At which order in the interaction does each density-matrix bound fail? H₃GePH₂, (6e, 6o)

The model geometry is Cs, with these bond lengths in Å: Ge–P 2.33; P–H1, P–H2 1.42; Ge–H3 1.54; Ge–H4, Ge–H5 1.54. Angles: H3–Ge–P 113°, H4–Ge–P 108°, H1–P–Ge 94°. Dihedrals: H3–Ge–P–H1 47°, H4–Ge–P–H1 −75°, H5–Ge–P–H1 169°. H is the Coulomb Hamiltonian of 6 electrons in the 6 active orbitals of a ¹A′ CASSCF/def2-SVP solution, with 23 inner orbitals (17 a′, 6 a″) kept full. The orbitals listed are the canonical Hartree–Fock orbitals of this H. This finite model is defined by its integrals in double precision, and its lower bounds say nothing about the continuum.

Orbitals (Cs labels; main atomic weights):
1 (a′): σ(P–H); P 3p 47%, H1/H2 1s 42%
2 (a″): σ(P–H); H1/H2 1s 53%, P 3p 45%
3 (a′): σ(Ge–H3); H3 1s 53%, Ge 4p 32%
4 (a″): σ*(P–H); P 3p 50%, H1/H2 1s 46%
5 (a′): σ*(Ge–H3); H3 1s 32%, Ge 4p 23%, H1/H2 1s 13%
6 (a′): σ*(P–H, Ge–H); H1/H2 1s 36%, P 3p 25%, P 3s 11%

The determinant Φ with occupations |222000⟩ lies at −2418.6367 hartree. E is H's lowest singlet eigenvalue, in millihartree (mEh) from there, and −E will be called the correlation energy. Now let F be Φ's Fock operator and H(λ) = F + λ(H − F), with integrals again in double precision. E(λ) is its lowest singlet eigenvalue minus ⟨Φ|H(λ)|Φ⟩. How do the lower bounds on E(λ)/λ² depend on λ?

Energy bounds are rounded outwards (lower ones down, upper ones up). The gaps and percentages that follow come from the printed numbers, and are rounded up where marked ≤.

⟨H⟩ is linear in the one- and two-electron density matrices (the moments), so its minimum under conditions that every state obeys is a lower bound, here certified in interval arithmetic. The minimizing moments are called the optimum. With annihilators a, occupations n = a†a and their total N, ⟨B†B⟩ ≥ 0 for any linear combination B of monomials aa (D), a†a† (Q) or a†a (G). For aaa (T1) or a†aa (T2), the three-electron terms cancel in ⟨B†B + BB†⟩ ≥ 0. The moments are spin-invariant, and obey the sum rules ⟨X(N − 6)⟩ = ⟨XS_z⟩ = 0 for X = 1 or a†a.

The orbital energies are −584, −522, −510, 457, 485, 566 mEh. As λ → 0, E/λ² tends to the MP2 energy. In it, moving electrons i,j → a,b gives −c(x² + y² − xy)/Δ, with the repulsion integrals x = (i,a|j,b) and y = (i,b|j,a), the rise Δ in orbital energies, and c = 1, 2 or 4 orderings of the indices. The largest terms are:
1,2 → 4,6: (1,4|2,6) = −51 and (1,6|2,4) = −55, so −4×(51² + 55² − 51×55)/2129 = −5.3
3,3 → 5,5: (3,5|3,5) = 99, so −99²/1990 = −4.9
2,2 → 4,4: (2,4|2,4) = 89, so −89²/1958 = −4.0
3,3 → 5,6: (3,5|3,6) = −56, so −2×56²/2071 = −3.0
1,2 → 4,5: (1,4|2,5) = −33 and (1,5|2,4) = −36, so −4×(33² + 36² − 33×36)/2048 = −2.3
1,1 → 6,6: (1,6|1,6) = 61, so −61²/2300 = −1.6
1,1 → 4,4: (1,4|1,4) = 54, so −54²/2082 = −1.4
From unrounded integrals, all terms add up to −28.51 (uncertified).

Bounds on E/λ², from above by the numerically exact full-CI state Ψ, with each gap as a share of that correlation energy. Pauli caps each spin orbital at one electron, and – was not solved.
λ | weight of Φ | upper | D+Pauli | DQ | DG | DQG | DQG+T1 | DQG+T1+T2
1/32 | 0.99999 | −28.8333 | −31697 (109832%) | −65.3 (126%) | −29.554 (2.5%) | −29.394 (1.9%) | −28.8372 (0.014%) | –
1/16 | 0.99994 | −29.1651 | −15915 (54469%) | −65.4 (124%) | −29.898 (2.5%) | −29.734 (2.0%) | −29.1689 (0.013%) | –
1/8 | 0.9998 | −29.8515 | −8026 (26786%) | −65.6 (120%) | −30.608 (2.5%) | −30.436 (2.0%) | −29.8554 (0.013%) | −29.8516 (≤ 0.00034%)
1/4 | 0.9990 | −31.3234 | −4085 (12941%) | −66.0 (111%) | −32.131 (2.6%) | −31.942 (2.0%) | −31.3276 (0.013%) | −31.3235 (≤ 0.00032%)
1/2 | 0.9949 | −34.7337 | −2121 (6006%) | −66.9 (93%) | −35.661 (2.7%) | −35.428 (2.0%) | −34.7404 (0.019%) | −34.7338 (≤ 0.00029%)
1 | 0.968 | −44.2309 | −1154 (2509%) | −68.9 (56%) | −45.474 (2.8%) | −45.113 (2.0%) | −44.2557 (0.056%) | −44.2319 (0.0023%)
2 | 0.597 | −88.6233 | −716 (708%) | −468 (428%) | −91.23 (2.9%) | −90.586 (2.2%) | −88.871 (0.28%) | −88.6509 (0.031%)
−1/2 | 0.9975 | −24.1464 | −2325 (9529%) | −75.2 (211%) | −24.715 (2.4%) | −24.596 (1.9%) | −24.1525 (0.025%) | −24.1465 (≤ 0.00042%)
−1 | 0.993 | −20.9304 | −1305 (6135%) | −107.1 (412%) | −21.413 (2.3%) | −21.307 (1.8%) | −20.9427 (0.059%) | −20.9306 (≤ 0.00096%)
seconds at λ = 1 | – | – | 0.04 | 0.06 | 0.08 | 0.1 | 0.2 | 0.8

If a gap in E goes as λᵖ, then doubling λ multiplies the gap in E/λ² by 2ᵖ⁻².
conditions | λ | p
D+Pauli | 1/32 to 1/16 | 2 + log₂(15885.8349/31668.1667) = 1.0
DQ | 1/32 to 1/16 | 2 + log₂(36.2349/36.4667) = 2.0
DG | 1/32 to 1/16 | 2 + log₂(0.7329/0.7207) = 2.0
DQG | 1/32 to 1/16 | 2 + log₂(0.5689/0.5607) = 2.0
DQG+T1 | 1/32 to 1/16 | 2 + log₂(0.0038/0.0039) = 2.0
To judge by these couplings: D+Pauli fails already at first order; DQ, DG, DQG and DQG+T1 get the second-order (MP2) term wrong; DQG+T1+T2 is too tight to measure.

An eigenvalue is the least value of a condition's mean square over B with coefficients of norm 1. These are uncertified, like the moments below (– if above −10⁻⁵).
λ | 1/8 | 1/4 | 1/2 | 1 | 2 | −1/2 | −1
G at the DQ optimum | −0.0032 | −0.013 | −0.051 | −0.20 | −2.0 | −0.027 | −0.16
T1 at the DQG optimum | −0.00001 | −0.00005 | −0.00027 | −0.0017 | −0.031 | −0.00013 | −0.00066
T2 at the DQG optimum | −0.00002 | −0.00009 | −0.00045 | −0.0030 | −0.049 | −0.00024 | −0.0022

At λ = 1/4, the DQ optimum violates G, for example on orbitals 1, 2 [σ(P–H)]. Take B₁ = a†₁↑a₂↓ and B₂ = a†₂↑a₁↓.
rounded mean of | Ψ | DQ
B₁†B₁ = (1−n₁↑)n₂↓ = n₂↓ − n₁↑n₂↓ | 0.0002 | −0.0002
B₂†B₂ = n₁↓(1−n₂↑) = n₁↓ − n₁↓n₂↑ | 0.0003 | −0.0002
B₁†B₂ = a†₂↓a₁↑a†₂↑a₁↓ = −a†₂↑a†₂↓a₁↓a₁↑ | −0.0002 | −0.0007
The last column's −0.0002 for B₁ is already impossible, and the cross term makes it worse. For B = B₁ + B₂, ⟨B†B⟩ = −0.0002 − 0.0002 − 2×0.0007 = −0.0018, against 0.0001 in Ψ.

At λ = 1/4, the DQG optimum violates T1, for example on orbitals 1, 2 [σ(P–H)], 4 [σ*(P–H)], 5 [σ*(Ge–H3)] and 6 [σ*(P–H, Ge–H)]. Take B₁ = a₅↑a₂↑a₁↓, B₂ = a₄↑a₁↓a₁↑ and B₃ = a₆↑a₂↑a₁↓ (braces are anticommutators).
rounded mean of | Ψ | DQG
{B₁†, B₁} = n₁↓n₂↑n₅↑ + (1−n₁↓)(1−n₂↑)(1−n₅↑) = 1 − n₁↓ − n₂↑ − n₅↑ + n₁↓n₂↑ + n₁↓n₅↑ + n₂↑n₅↑ | 0.000395 | 0.000372
{B₂†, B₂} = n₁↑n₁↓n₄↑ + (1−n₁↑)(1−n₁↓)(1−n₄↑) | 0.000258 | 0.000326
{B₃†, B₃} = n₁↓n₂↑n₆↑ + (1−n₁↓)(1−n₂↑)(1−n₆↑) | 0.000232 | 0.000177
{B₁†, B₂} = −[n₁↓ + (1−n₁↓)]a†₂↑a†₅↑a₄↑a₁↑ = −a†₂↑a†₅↑a₄↑a₁↑ | −0.000108 | −0.000116
{B₁†, B₃} = [n₁↓n₂↑ − (1−n₁↓)(1−n₂↑)]a†₅↑a₆↑ = −(1 − n₁↓ − n₂↑)a†₅↑a₆↑ | −0.000134 | −0.000148
{B₂†, B₃} = −[n₁↓ + (1−n₁↓)]a†₁↑a†₄↑a₆↑a₂↑ = −a†₁↑a†₄↑a₆↑a₂↑ | −0.000164 | −0.000170
For B = B₁ + B₂ + 2B₃, the last column gives ⟨B†B + BB†⟩ = 0.000372 + 0.000326 + 4×0.000177 − 2×0.000116 − 4×0.000148 − 4×0.000170 = −0.000098, against 0.000173 in Ψ.

At λ = 1/4, the DQG optimum violates T2, for example on orbitals 1, 2 [σ(P–H)], 4 [σ*(P–H)], 5 [σ*(Ge–H3)] and 6 [σ*(P–H, Ge–H)]. Take B₁ = a†₁↓a₆↓a₂↑, B₂ = a†₁↓a₅↓a₂↑ and B₃ = a†₂↓a₄↓a₂↑.
rounded mean of | Ψ | DQG
{B₁†, B₁} = (1−n₁↓)n₂↑n₆↓ + n₁↓(1−n₂↑)(1−n₆↓) = n₁↓ − n₁↓n₂↑ − n₁↓n₆↓ + n₂↑n₆↓ | 0.000260 | 0.000309
{B₂†, B₂} = (1−n₁↓)n₂↑n₅↓ + n₁↓(1−n₂↑)(1−n₅↓) | 0.000260 | 0.000254
{B₃†, B₃} = n₂↑(1−n₂↓)n₄↓ + (1−n₂↑)n₂↓(1−n₄↓) | 0.000157 | 0.000096
{B₁†, B₂} = [(1−n₁↓)n₂↑ − n₁↓(1−n₂↑)]a†₆↓a₅↓ = −(n₁↓ − n₂↑)a†₆↓a₅↓ | 0.000000 | 0.000017
{B₁†, B₃} = −[n₂↑ + (1−n₂↑)]a†₂↓a†₆↓a₄↓a₁↓ = −a†₂↓a†₆↓a₄↓a₁↓ | −0.000164 | −0.000170
{B₂†, B₃} = −[n₂↑ + (1−n₂↑)]a†₂↓a†₅↓a₄↓a₁↓ = −a†₂↓a†₅↓a₄↓a₁↓ | −0.000108 | −0.000116
For B = B₁ + B₂ + 2B₃, the last column gives ⟨B†B + BB†⟩ = 0.000309 + 0.000254 + 4×0.000096 + 2×0.000017 − 4×0.000170 − 4×0.000116 = −0.000163, against 0.000060 in Ψ.

At λ = 2, the DQ optimum violates G, for example on orbitals 2 [σ(P–H)], 3 [σ(Ge–H3)] and 4 [σ*(P–H)]. Take B₁ = a†₃↑a₄↓ and B₂ = a†₃↑a₂↓.
rounded mean of | Ψ | DQ
B₁†B₁ = (1−n₃↑)n₄↓ = n₄↓ − n₃↑n₄↓ | 0.026 | 0.052
B₂†B₂ = n₂↓(1−n₃↑) = n₂↓ − n₂↓n₃↑ | 0.122 | 0.022
B₁†B₂ = (1 − n₃↑)a†₄↓a₂↓ | −0.001 | −0.455
In the last column the cross term's size exceeds the Cauchy–Schwarz limit √(0.052×0.022) = 0.034. For B = B₁ + B₂, ⟨B†B⟩ = 0.052 + 0.022 − 2×0.455 = −0.836, against 0.146 in Ψ.

At λ = −1, the DG optimum violates Q, for example on orbitals 1 [σ(P–H)], 3 [σ(Ge–H3)], 5 [σ*(Ge–H3)] and 6 [σ*(P–H, Ge–H)]. Take B₁ = a†₆↑a†₆↓, B₂ = a†₁↑a†₁↓ and B₃ = a†₃↑a†₅↓.
rounded mean of | Ψ | DG
B₁†B₁ = (1−n₆↑)(1−n₆↓) = 1 − n₆↑ − n₆↓ + n₆↑n₆↓ | 0.99627 | 0.99733
B₂†B₂ = (1−n₁↑)(1−n₁↓) = 1 − n₁↑ − n₁↓ + n₁↑n₁↓ | 0.00113 | 0.00109
B₃†B₃ = (1−n₃↑)(1−n₅↓) = 1 − n₃↑ − n₅↓ + n₃↑n₅↓ | 0.00066 | 0.00041
B₁†B₂ = a₆↓a₆↑a†₁↑a†₁↓ = a†₁↑a†₁↓a₆↓a₆↑ | 0.02020 | 0.03253
B₁†B₃ = a₆↓a₆↑a†₃↑a†₅↓ = a†₃↑a†₅↓a₆↓a₆↑ | 0.00000 | 0.00001
B₂†B₃ = a₁↓a₁↑a†₃↑a†₅↓ = a†₃↑a†₅↓a₁↓a₁↑ | 0.00000 | 0.00079
For B = B₁ − 20B₂ + 16B₃, the last column gives ⟨B†B⟩ = 0.99733 + 400×0.00109 + 256×0.00041 − 40×0.03253 + 32×0.00001 − 640×0.00079 = −0.26819, against 0.80923 in Ψ.

The DQ gap is 20 times the DG gap with repulsion (λ = 1), and 179 times it with attraction (λ = −1).